Inner projections for Hooke's atom

Two electrons in ℝ³ have H = ½(p₁² + p₂² + r₁² + r₂²) + V in oscillator units, with V = 10/r at distance r. In atomic units that is ω = 1/100. E is the lowest level with relative angular momentum 3 (a triplet) and an unexcited centre of mass.

Bounds are rounded outwards (lower ones down, upper ones up). Gaps come from the printed numbers.

Write the state as f(r) times the free r³ exp(−r²/4). On f, H = 6 + K + V, and means ⟨…⟩ have the weight r⁸ exp(−r²/2). Here Krᵏ = k rᵏ − k(k + 7) rᵏ⁻², so Kr = −8/r + r and Kr² = −18 + 2r². Its levels are 0, 2, 4, 6, … ⟨Krᵏ⟩ = 0 and ⟨r⟩ = μ = (128/35)√(2/π) ≈ 2.917978 give ⟨r⁻¹⟩ = (1/8)μ, ⟨r²⟩ = 9, ⟨r³⟩ = 10μ, ⟨r⁴⟩ = 99 and ⟨r⁵⟩ = 120μ.

Schwarz's inequality gives V ≥ |g⟩⟨g|/⟨g²/V⟩ for any g. Choosing g = (K − ε)f makes this weaker repulsion solvable: it lifts as many of K's levels above ε as the quadratic form G = ⟨fg⟩ + ⟨g²/V⟩ has negative directions. Try f = 1 + (5/4)r, with Kf = −10/r + (5/4)r and 1/V = r/10:
⟨f²⟩ = ⟨1 + (5/2)r + (25/16)r²⟩ = 1 + (5/2)μ + 225/16 = 241/16 + (5/2)μ
⟨f Kf⟩ = ⟨−10/r − 25/2 + (5/4)r + (25/16)r²⟩ = −(5/4)μ − 25/2 + (5/4)μ + 225/16 = 25/16
⟨rf²⟩ = ⟨r + (5/2)r² + (25/16)r³⟩ = μ + 45/2 + (125/8)μ = 45/2 + (133/8)μ
⟨rf Kf⟩ = ⟨−10 − (25/2)r + (5/4)r² + (25/16)r³⟩ = −10 − (25/2)μ + 45/4 + (125/8)μ = 5/4 + (25/8)μ
⟨r(Kf)²⟩ = ⟨100/r − 25r + (25/16)r³⟩ = (25/2)μ − 25μ + (125/8)μ = (25/8)μ.
So G ≈ 2.4744 − 24.431ε + 7.1011ε², negative from 0.104 to 3.336. K's next level is 2, so this proves only E − 6 ≥ 2. This f has the exact cusp, so (K + V)f = 25/2 + (5/4)r, with mean 3.39052 and variance 0.201. Temple's bound would need a mean below the free level 2.

At ε = 3.301, two levels must be lifted:
f = 1 + 0.27r − 0.17r²
g = −2.16/r − 0.241 − 0.62127r + 0.22117r²
⟨fg⟩ ≈ −0.5917
⟨g²/V⟩ ≈ 0.2914;
f = 1 − 0.17r + 0.56r²
g = 1.36/r − 13.381 + 0.39117r − 0.72856r²
⟨fg⟩ ≈ ⟨1.36/r − 13.6122 + 3.42754r − 8.28842r² + 0.34291r³ − 0.407994r⁴⟩ ≈ −108.096
⟨g²/V⟩ ≈ ⟨0.18496/r − 3.63963 + 18.0115r − 1.24502r² + 1.96507r³ − 0.0569982r⁴ + 0.05308r⁵⟩ ≈ 108.064.
G ≈ [[−0.3003, −0.000384], [−0.000384, −0.032]] is negative definite, so E − 6 ≥ 3.301. Bazley's projection on 1, 2, 4, 8 and 16 of K's eigenfunctions gives 2.000, 3.30187, 3.302008, 3.3020283 and 3.30203239.

Building f from the first n of 1, r, r², …, with Rayleigh–Ritz in the same, encloses E − 6. Gaps are relative to V's shift of this level, about 3.30.
n | lower | upper | gap | time
2 | 3.295 | 3.321 | 0.79% | 7 ms
3 | 3.30189 | 3.30225 | 0.011% | 8 ms
4 | 3.30203273 | 3.30203294 | 6.4×10⁻⁶% | 10 ms
6 | 3.30203285141 | 3.30203285143 | 6.1×10⁻¹⁰% | 20 ms
So 9.30203285141 ≤ E ≤ 9.30203285143.